One proton and seven neutrons in the 0g9/2 shell with pairing and a quadrupole force: bounds on the lowest I = 12, T = 3 level

One proton and seven neutrons occupy one j = 9/2 orbit, a finite basis of 20 states, as in the simplest model of ⁸⁸Nb on a ⁸⁰Zr core. In MeV,
H = −2 n₀ − 0.88 n₁ − 0.65 n₂ − 0.35 n₃ − 0.02 n₄ + 0.29 n₅ + 0.48 n₆ + 0.48 n₇ + 0.18 n₈ − 0.55 n₉,
where n_J counts the pairs of angular momentum J = 0, …, 9 (isospin 1 for even J, 0 for odd). The pair energies are those of a quadrupole–quadrupole attraction, rounded, with a further 1 MeV of attraction for J = 0. Bound E, the lowest of the three levels with total spin I = 12 and isospin T = 3.

Bounds are rounded outwards (lower ones down, upper ones up), and the certificate's collected terms down. Gaps and percentages come from the printed numbers.

⟨H⟩ depends only on the mean n_J ≥ 0, so minimizing it under any conditions that every state obeys bounds E from below. There are 8·7/2 = 28 pairs, so E ≥ 28·(−2) = −56. Written as a sum over pairs, T² fixes Y = n₀ + n₂ + n₄ + n₆ + n₈ at T(T + 1)/2 + 3·8·6/8 = 24. Likewise I² fixes X = 2 n₁ + 6 n₂ + 12 n₃ + 20 n₄ + 30 n₅ + 42 n₆ + 56 n₇ + 72 n₈ + 90 n₉ at I(I + 1) + 8·6·j(j + 1) = 156 + 1188 = 1344. These sum rules give −20.41, at n₀ = 31/3, n₈ = 41/3 and n₉ = 4.

The square of the rank-k multipole operator (k = 2, …, 9) can't be negative. Recoupled into pairs, it is G_k = 8 + 2 Σ R_k(J) n_J ≥ 0, with R_k(J) = −10(−1)^J{9/2 9/2 J; 9/2 9/2 k} (a 6j symbol). The isovector one (k ≥ 1) is G′_k = 24 + 2 (Σ_(J even) − 3 Σ_(J odd)) R_k(J) n_J ≥ 0. The SO(5) quasi-spin Casimir gives n₀ = [(8 − v)(18 − v)/4 + t(t + 1) − 12]/10 at seniority v and reduced isospin t. State counting allows (v, t) = (4, 2) and (4, 1), with n₀ = 4/5 and 2/5, so 2/5 ≤ n₀ ≤ 4/5.

Of these 19 inequalities the minimum violates eight. Each step imposes the violated one that raises the bound most. Only the closest runners-up are named, and bounds come from the unrounded minima.
1. G₃ = 8 − (6006 n₀ + 4550 n₁ + 2093 n₂ − 555 n₃ − 2429 n₄ − 2709 n₅ − 1120 n₆ + 1568 n₇ + 2940 n₈ − 1764 n₉)/3003 is −23.7 there. Imposing G₃ ≥ 0 gives E ≥ −7.51, at n₀ = 3.556, n₄ = 9.384, n₈ = 553/50 and n₉ = 4. In its place, n₀ ≤ 4/5 would give −8.26, G₅ (which was −19) would give −11.43 and G₉ (which was −13) would give −13.16.
2. Imposing n₀ ≤ 4/5 gives E ≥ −5.06, at n₀ = 4/5, n₂ ≈ 4.85, n₄ ≈ 7.05, n₈ ≈ 11.31 and n₉ = 4. In its place, G₅ (which was −3.7) would give −6.40, G₇ (which was −4.4) would give −6.57 and G₉ (which was −1.5) would give −6.59.
3. G₄ = 8 + (2574 n₀ + 1534 n₁ + 39 n₂ − 1041 n₃ − 1051 n₄ − 51 n₅ + 984 n₆ + 664 n₇ − 1116 n₈ + 324 n₉)/1287 is −4.8 there. Imposing G₄ ≥ 0 gives E ≥ −4.17, at n₀ = 4/5, n₂ ≈ 5.30, n₄ ≈ 4.88, n₆ ≈ 2.77, n₈ ≈ 10.26 and n₉ = 4. In its place, G′₁ (which was −3.9) would give −4.66.
4. G′₁ = 24 − (198 n₀ − 570 n₁ + 174 n₂ − 450 n₃ + 118 n₄ − 234 n₅ + 30 n₆ + 78 n₇ − 90 n₈ + 486 n₉)/99 is −3.88 there. Imposing G′₁ ≥ 0 gives E ≥ −3.70, at n₀ = 4/5, n₁ = 3/11, n₂ ≈ 4.62, n₄ ≈ 5.16, n₆ ≈ 2.97, n₈ ≈ 10.45 and n₉ = 41/11. In its place, G₉ (which was −0.67) would give −3.89.
Now all 19 hold. For a certificate, subtract the conditions with rounded multipliers, collect terms, and give all 28 pairs the lowest coefficient:
H ≥ H − 0.3678 G₃ − 1.136 (4/5 − n₀) − 0.1856 G₄ − 0.1221 G′₁ − 1.015 (Y − 24) − 0.01174 (X − 1344)
≥ 31.8721 − 1.2704 n₀ − 1.2705 n₁ − 1.2702 n₂ − 0.9638 n₃ − 1.2702 n₄ − 0.6753 n₅ − 1.2702 n₆ + 0.0150 n₇ − 1.2703 n₈ − 1.2700 n₉
≥ 31.8721 − 28·1.2705 ≥ −3.71. The unrounded certificate, which isn't printed, proves the stronger −3.70.
Leaving out one group at a time, the linear program falls to −6.55 without the odd-rank G_k, to −5.14 without seniority, to −4.66 without the even-rank G_k and to −3.89 without the G′_k.

Trial states in this sector bound E from above. One of greatest G₂, with n_J ≈ 0.78, 0.43, 2.08, 0.28, 4.48, 0.53, 6.50, 0.93, 10.17, 1.84, gives E ≤ 1.07. The best I = 12, T = 3 vector in 7 determinants (10 ms), with n_J ≈ 0.79, 0.45, 2.09, 0.27, 4.41, 0.52, 6.56, 0.94, 10.15, 1.83, gives E ≤ 1.06. The best vector's excess of 4.77 MeV over −3.71 comes from the certificate's terms (multiplier times value in the unrounded state), led by 0.1221·16.0 for G′₁ (41%), 1.2855·0.936 for n₇ (25%), 0.1856·3.48 for G₄ (14%), 0.3678·1.47 for G₃ (11%) and 0.5952·0.515 for n₅ (6%).

For O of the form a†a†a† (T1) or a†a†a (T2), the three-body terms of O†O + OO† ≥ 0 cancel, which leaves 49 matrix conditions on the n_J, of size ≤ 10. Step 4 violates 14, above all T2 at rank 3/2 and isospin 1/2. That one implies 42 n₀ + 26 n₁ + 2 n₂ − 3 n₃ − 2 n₄ + 23 n₅ + 85 n₆ + 27 n₇ − 57 n₈ + 32 n₉ ≥ 0, where step 4 has −184, and this cut alone gives −3.15. With all 49, a minimum (uncertified) has n_J ≈ 0.80, 0.33, 3.13, 0.39, 4.51, 0.06, 5.53, 0.46, 10.03, 2.75.
conditions | E ≥ | gap | time
sum rules | −20.41 | 866% | <1 ms
linear program | −3.70 | 192% | 3 ms
+ T1 | −3.14 | 169% | 40 ms
+ T2 | −0.97 | 82% | 80 ms
Gaps to the upper bound are shares of the 2.48 MeV spread of the pair energies. So −0.97 ≤ E ≤ 1.06 MeV, with the lower bound from the T2 row, whose own certificate isn't printed.

For 8 nucleons and I = 12, each isospin has its own value of Y, and so its own two lower bounds and upper bound:
T | levels | linear program | + T1, T2 | E ≤
0 | 48 | −9.98 | −6.19 | −3.79
1 | 63 | −9.13 | −5.48 | −3.08
2 | 27 | −7.42 | −3.72 | −1.69
3 | 3 | −3.70 | −0.97 | 1.06
The best trial state has T = 0, but these figures don't exclude T = 1 as the lowest.